The low levels of Li₂He₂H₃¹²⁺ as a piece of the triangular lattice

Nuclei 1–7, of charges 1, 3, 2, 1, 3, 2, 1, are fixed in the xy plane at (0,3), (1,0), (1,2), (2,1), (3,0), (3,2) and (4,3), with x in units of 0.4 and y in units of 0.4√3. An electron in ℝ³, at distances r₁, …, r₇ from them, has H = −½Δ − 1/r₁ − 3/r₂ − 2/r₃ − 1/r₄ − 3/r₅ − 2/r₆ − 1/r₇ in atomic units. Which levels lie below −8, and in what order?

Bounds are rounded outwards (lower ones down, upper ones up). Gaps come from the printed bounds.

The point group C₂v makes the sites within {1,7}, {2,5} and {3,6} equivalent. Its 4 symmetry sectors are named here by a function that belongs to each, about the centroid, (s) being the invariant one. The second level of (s) is called 2(s). One s orbital on each of the 7 sites spans 4×(s) and 3×(x), and the 21 p orbitals span 7×(s), 7×(x), 4×(z) and 3×(xz).

The table gives the distances Rᵢⱼ and, from their unrounded values, the potential of the other charges Zⱼ and ⟨H⟩ (rounded up) in each nucleus's own 1s orbital.
site | to 1 | to 2 | to 3 | to 4 | to 5 | to 6 | to 7 | Σ Zⱼ/Rᵢⱼ | 1s energy
1 | 0 | 2.12 | 0.8 | 1.6 | 2.4 | 1.39 | 1.6 | 7.86 | −7.00
2 | 2.12 | 0 | 1.39 | 0.8 | 0.8 | 1.6 | 2.4 | 8.58 | −12.9
3 | 0.8 | 1.39 | 0 | 0.8 | 1.6 | 0.8 | 1.39 | 9.76 | −11.1
4 | 1.6 | 0.8 | 0.8 | 0 | 0.8 | 0.8 | 1.6 | 13.8 | −9.57

By Birman–Schwinger, the levels below −(4)²/2 are as many as the eigenvalues above 4 of Σ ZᵢPᵢₙ/n, where Zᵢ is site i's charge and Pᵢₙ projects on its shell n of Sturmians (hydrogen orbitals with exponent 4) in the inner product of −½Δ + 8. Past shell N, replacing 1/n by 0 can only lower that count, and by 1/(N+1) only raise it. The larger count is finite once 13/(N+1) < 4, from N = 3 on. Interval arithmetic gives these numbers of levels in each sector, and of states in all:
N | (s) | (x) | (z) | others | states | time
2 | ≥1 | ≥0 | ≥0 | ≥0 | ≥1 | 7 ms
3 | 2–6 | 0–4 | 0–2 | 0 | 2–12 | 20 ms
4 | 2–3 | 1–2 | 0–1 | 0 | 3–6 | 40 ms
6 | 3 | 2 | 1 | 0 | 6 | 90 ms
So exactly 6 states, not counting spin, lie below −8.

Moving the exponent from 4 until a count changes encloses each level E.
level | N=4 (0.1 s) | N=8 (0.7 s) | N=11 (4.6 s) | functions | last gap/(−E)
1(s) | [−15.6, −12.5] | [−14.51, −14.16] | [−14.44, −14.31] | 1019 | 0.9%
2(s) | [−12.8, −10.3] | [−12.23, −12.05] | [−12.193, −12.126] | 1019 | 0.6%
3(s) | [−9.71, −6.37] | [−8.95, −8.73] | [−8.909, −8.847] | 1019 | 0.7%
1(x) | [−13.1, −8.8] | [−11.28, −10.59] | [−11.13, −10.87] | 983 | 2%
2(x) | [−10.1, −6.5] | [−9.26, −8.95] | [−9.201, −9.100] | 983 | 1%
1(z) | [−8.93, −7.49] | [−8.612, −8.548] | [−8.603, −8.589] | 785 | 0.2%
Of 11 pairs of levels in different sectors, these columns order 4, 10 and 11. N = 11 proves 1(s) < 2(s) < 1(x) < 2(x) < 3(s) < 1(z).

The first excitation, to 2(s), costs between 2.11 and 2.32.

With all lengths times 0.5, N = 11 gives 1(s) in [−23.333, −23.293], 2(s) in [−17.922, −17.874], 1(x) in [−14.521, −14.475], 2(x) in [−10.577, −10.506], 3(s) in [−10.977, −10.961] and 1(z) in [−12.4719, −12.4667]. So on the way 2(x) crosses 3(s), 2(x) crosses 1(z) and 3(s) crosses 1(z).